The anatomy of a DQG certificate for singlet MoO₂, (12e, 11o)

The model geometry, chosen for the singlet, is C2v, with these bond lengths in Å: each Mo–O 1.69. Angle: O1–Mo–O2 106°. H is the Coulomb Hamiltonian of 12 electrons in the 11 natural orbitals of a ¹A₁ CASSCF/def2-TZVP (core potential on Mo) solution, with 9 inner orbitals (4 a₁, 1 b₁, 4 b₂) kept full. This finite model is defined by its integrals in double precision, and its lower bounds say nothing about the continuum.

Orbitals (C2v labels; main atomic weights):
1 (a₁): on Mo; Mo 4d 54%, Mo 5s 33%
2 (a₁): π(Mo–O); O 2p 72%, Mo 4d 27%
3 (b₂): σ(Mo–O); O 2p 66%, Mo 4d 32%
4 (a₁): mixed; O 2p 78%, Mo 4d 18%
5 (a₂): π(Mo–O); O 2p 66%, Mo 4d 33%
6 (b₁): π(Mo–O); O 2p 74%, Mo 4d 25%
7 (a₂): π*(Mo–O); Mo 4d 65%, O 2p 32%
8 (b₁): π*(Mo–O); Mo 4d 65%, O 2p 24%, non-valence 11%
9 (b₂): σ*(Mo–O); Mo 4d 53%, O 2p 33%
10 (a₁): π*(Mo–O); Mo 4d 51%, O 2p 23%, non-valence 13%
11 (a₁): σ*(Mo–O); Mo 4d 38%, Mo 5s 24%, non-valence 19%

The determinant Φ with occupations |22222200000⟩ lies at −217.2133 hartree. E is H's lowest singlet eigenvalue, in millihartree (mEh) from there, and −E will be called the correlation energy. Which spin and symmetry blocks of the D, Q and G conditions carry the lower bound, and which squares hold its slack?

Energy bounds are rounded outwards (lower ones down, upper ones up). The gaps and percentages that follow come from the printed numbers, except the channels' shares in Φ and Ψ, which are rounded to add up to 100%.

⟨H⟩ is linear in the one- and two-electron density matrices (the moments), so its minimum under conditions that every state obeys is a lower bound, here certified in interval arithmetic. The minimizing moments are called the optimum. With annihilators a, occupations n = a†a and their total N, ⟨B†B⟩ ≥ 0 for any linear combination B of monomials aa (D), a†a† (Q) or a†a (G). The moments are spin-invariant, and obey the sum rules ⟨X(N − 12)⟩ = ⟨XS_z⟩ = 0 for X = 1 or a†a. So the 12 electrons form 21 singlet and 45 triplet pairs, and the 10 holes 15 and 30. The singlet operators are P(p,q) = (a_p↑a_q↓ + a_q↑a_p↓)/√2, P(p,p) = a_p↑a_p↓ and C(p,q) = (a†_p↑a_q↑ + a†_p↓a_q↓)/√2, and the triplets are represented by R(p,q) = a_p↑a_q↑ and M(p,q) = a†_p↑a_q↓. Each condition thus splits into a singlet and a triplet channel, which are matrices with a row for each operator.

Full CI (15,456 ¹A₁ functions) gives a state Ψ with the leading weights |22222200000⟩ 0.853, |22221111000⟩ 0.019, |22112200110⟩ 0.010, |22212110100⟩ 0.0071, |22220220000⟩ 0.0067, |22212101010⟩ 0.0064 and occupations 1.992, 1.971, 1.942, 1.937, 1.922, 1.919, 0.085, 0.078, 0.068, 0.060, 0.026. Ψ proves E ≤ −238.8 and is numerically exact, so a lower bound's gap to that is its own slack. DQG gives E ≥ −263.5 in 1.4 s, a gap of 24.7 mEh, or 10% of the correlation energy.

The multipliers found write H − L = Σ w B†B, with L the bound and w ≥ 0 in mEh, up to the sum rules and the spin average. So in Φ the squares add up to −L = 263.5 mEh. These are the largest, with the leading terms of each normalized B (all such details are uncertified).
block | terms of B that annihilate Φ | its other terms | w | ⟨B†B⟩ in Φ | product
G singlet A₁ | 0.44 C(3,9) + 0.40 C(2,11) − 0.38 C(5,7) + … | −0.23 C(1,1) − 0.16 C(7,5) − 0.16 C(8,6) + 0.14 C(9,3) − 0.13 C(10,4) + … | 1291 | 0.11 | 142
G singlet B₂ | 0.38 C(4,9) + 0.32 C(6,7) − 0.31 C(3,10) + … | 0.11 C(7,6) + 0.10 C(9,4) + 0.10 C(8,5) − 0.09 C(10,3) − 0.03 C(9,2) + … | 1576 | 0.043 | 67.8
G triplet A₁ | 0.64 M(2,11) + 0.43 M(3,9) − 0.31 M(4,10) + … | 0.09 M(7,5) + 0.08 M(8,6) + 0.08 M(10,4) − 0.07 M(9,3) − 0.06 M(11,2) + … | 329 | 0.030 | 9.87
Q singlet A₁ | 0.44 P†(4,4) + 0.43 P†(3,3) + 0.41 P†(6,6) + … | 0.10 P†(7,7) + 0.10 P†(8,8) + 0.09 P†(10,10) + 0.09 P†(9,9) + 0.06 P†(11,11) + … | 203 | 0.037 | 7.51
That is 86% of the sum.

In Ψ they add up to the gap, and the bound would be exact if every B annihilated Ψ. These are the largest there.
block | terms of B that annihilate Φ | its other terms | w | ⟨B†B⟩ in Ψ | product
G singlet B₂ | 0.38 C(4,9) + 0.32 C(6,7) − 0.31 C(3,10) + … | 0.11 C(7,6) + 0.10 C(9,4) + 0.10 C(8,5) − 0.09 C(10,3) − 0.03 C(9,2) + … | 1576 | 0.0019 | 2.99
G singlet A₁ | 0.44 C(3,9) + 0.40 C(2,11) − 0.38 C(5,7) + … | −0.23 C(1,1) − 0.16 C(7,5) − 0.16 C(8,6) + 0.14 C(9,3) − 0.13 C(10,4) + … | 1291 | 0.0021 | 2.71
G singlet A₁ | 0.58 C(1,11) + 0.43 C(2,10) + 0.40 C(1,10) + … | −0.16 C(1,1) + 0.10 C(2,2) + 0.06 C(3,3) + 0.05 C(11,1) + 0.05 C(10,1) + … | 158 | 0.0052 | 0.822
G singlet A₁ | 0.60 C(10,11) + 0.40 C(2,4) + 0.28 C(1,11) + … | −0.30 C(2,2) + 0.19 C(1,1) + 0.11 C(6,6) − 0.09 C(3,3) + 0.08 C(4,4) + … | 145 | 0.0050 | 0.725
That is 29% of the sum.

Each channel's share of those two sums, over all its squares before rounding, and the bound without it:
channel | rows | in Φ | in Ψ | E ≥ without it | factor on the gap
D singlet | 66 | 3% | 5% | −269.3 | ×1.23
D triplet | 55 | < 1% | < 1% | −263.6 | ×1.00
Q singlet | 66 | 7% | 9% | −272.0 | ×1.34
Q triplet | 55 | < 1% | 8% | −268.6 | ×1.21
G singlet | 121 | 83% | 68% | −1808 | ×63.5
G triplet | 121 | 7% | 10% | −278.6 | ×1.61

Without the G singlet, the optimum violates G, for example on orbitals 2 [π(Mo–O)], 3 [σ(Mo–O)], 4 [mixed], 9 [σ*(Mo–O)], 10 [π*(Mo–O)] and 11 [σ*(Mo–O)]. Take B₁ = a†₁₁↓a₂↓, B₂ = a†₃↑a₉↑ and B₃ = a†₄↓a₁₀↓.
rounded mean of | Ψ | optimum
B₁†B₁ = n₂↓(1−n₁₁↓) = n₂↓ − n₂↓n₁₁↓ | 0.983 | 0.728
B₂†B₂ = (1−n₃↑)n₉↑ = n₉↑ − n₃↑n₉↑ | 0.018 | 0.175
B₃†B₃ = (1−n₄↓)n₁₀↓ = n₁₀↓ − n₄↓n₁₀↓ | 0.016 | 0.171
B₁†B₂ = a†₂↓a₁₁↓a†₃↑a₉↑ = −a†₂↓a†₃↑a₁₁↓a₉↑ | −0.038 | −0.350
B₁†B₃ = a†₂↓a₁₁↓a†₄↓a₁₀↓ = −a†₂↓a†₄↓a₁₁↓a₁₀↓ | 0.024 | 0.333
B₂†B₃ = a†₉↑a₃↑a†₄↓a₁₀↓ = −a†₄↓a†₉↑a₁₀↓a₃↑ | −0.008 | 0.010
For B = B₁ + B₂ − B₃, the last column gives ⟨B†B⟩ = 0.728 + 0.175 + 0.171 − 2×0.350 − 2×0.333 − 2×0.010 = −0.312, against 0.909 in Ψ.

Without the G triplet, the optimum violates G, for example on orbital 1 [on Mo]. For B = a†₁↑a₁↓, B†B = (1−n₁↑)n₁↓ = n₁↓ − n₁↑n₁↓ has the mean 0.001 in Ψ, but −0.006 in that optimum.

Without the Q singlet, the optimum violates Q, for example on orbitals 1 [on Mo], 6 [π(Mo–O)] and 8 [π*(Mo–O)]. Take B₁ = a†₈↑a†₈↓, B₂ = a†₆↑a†₆↓ and B₃ = a†₁↑a†₁↓.
rounded mean of | Ψ | optimum
B₁†B₁ = (1−n₈↑)(1−n₈↓) = 1 − n₈↑ − n₈↓ + n₈↑n₈↓ | 0.935 | 0.929
B₂†B₂ = (1−n₆↑)(1−n₆↓) = 1 − n₆↑ − n₆↓ + n₆↑n₆↓ | 0.013 | 0.010
B₃†B₃ = (1−n₁↑)(1−n₁↓) = 1 − n₁↑ − n₁↓ + n₁↑n₁↓ | 0.003 | 0.009
B₁†B₂ = a₈↓a₈↑a†₆↑a†₆↓ = a†₆↑a†₆↓a₈↓a₈↑ | −0.081 | −0.110
B₁†B₃ = a₈↓a₈↑a†₁↑a†₁↓ = a†₁↑a†₁↓a₈↓a₈↑ | −0.023 | −0.084
B₂†B₃ = a₆↓a₆↑a†₁↑a†₁↓ = a†₁↑a†₁↓a₆↓a₆↑ | 0.004 | −0.008
For B = B₁ + 4B₂ + 4B₃, the last column gives ⟨B†B⟩ = 0.929 + 16×0.010 + 16×0.009 − 8×0.110 − 8×0.084 − 32×0.008 = −0.575, against 0.487 in Ψ.

Without the D singlet, the optimum violates D, for example on orbitals 5 [π(Mo–O)] and 7 [π*(Mo–O)]. Take B₁ = a₅↓a₅↑ and B₂ = a₇↓a₇↑.
rounded mean of | Ψ | optimum
B₁†B₁ = n₅↑n₅↓ | 0.935 | 0.930
B₂†B₂ = n₇↑n₇↓ | 0.015 | 0.010
B₁†B₂ = a†₅↑a†₅↓a₇↓a₇↑ | −0.085 | −0.118
In the last column the cross term's size exceeds the Cauchy–Schwarz limit √(0.930×0.010) = 0.096. For B = B₁ + 6B₂, ⟨B†B⟩ = 0.930 + 36×0.010 − 12×0.118 = −0.126, against 0.455 in Ψ.

Without the Q triplet, the optimum violates Q, for example on orbitals 3 [σ(Mo–O)], 4 [mixed], 5, 6 [π(Mo–O)], 7 [π*(Mo–O)] and 9 [σ*(Mo–O)]. Take B₁ = a†₇↑a†₉↑, B₂ = a†₃↑a†₅↑ and B₃ = a†₄↑a†₆↑.
rounded mean of | Ψ | optimum
B₁†B₁ = (1−n₇↑)(1−n₉↑) = 1 − n₇↑ − n₉↑ + n₇↑n₉↑ | 0.9282 | 0.9208
B₂†B₂ = (1−n₃↑)(1−n₅↑) = 1 − n₃↑ − n₅↑ + n₃↑n₅↑ | 0.0036 | 0.0046
B₃†B₃ = (1−n₄↑)(1−n₆↑) = 1 − n₄↑ − n₆↑ + n₄↑n₆↑ | 0.0044 | 0.0044
B₁†B₂ = a₉↑a₇↑a†₃↑a†₅↑ = a†₃↑a†₅↑a₉↑a₇↑ | −0.0334 | −0.0487
B₁†B₃ = a₉↑a₇↑a†₄↑a†₆↑ = a†₄↑a†₆↑a₉↑a₇↑ | 0.0386 | 0.0606
B₂†B₃ = a₅↑a₃↑a†₄↑a†₆↑ = a†₄↑a†₆↑a₅↑a₃↑ | −0.0028 | 0.0044
For B = B₁ + 5B₂ − 6B₃, the last column gives ⟨B†B⟩ = 0.9208 + 25×0.0046 + 36×0.0044 − 10×0.0487 − 12×0.0606 − 60×0.0044 = −0.2840, against 0.5474 in Ψ.

Dropping a single symmetry block of G gives these lower bounds, and factors on the gap.
symmetry | rows | singlet | triplet
A₁ | 37 | −1778 (×62.3) | −273.2 (×1.39)
A₂ | 28 | −275.4 (×1.48) | −263.6 (×1.00)
B₁ | 28 | −277.1 (×1.55) | −263.7 (×1.01)
B₂ | 28 | −850 (×24.7) | −270.0 (×1.26)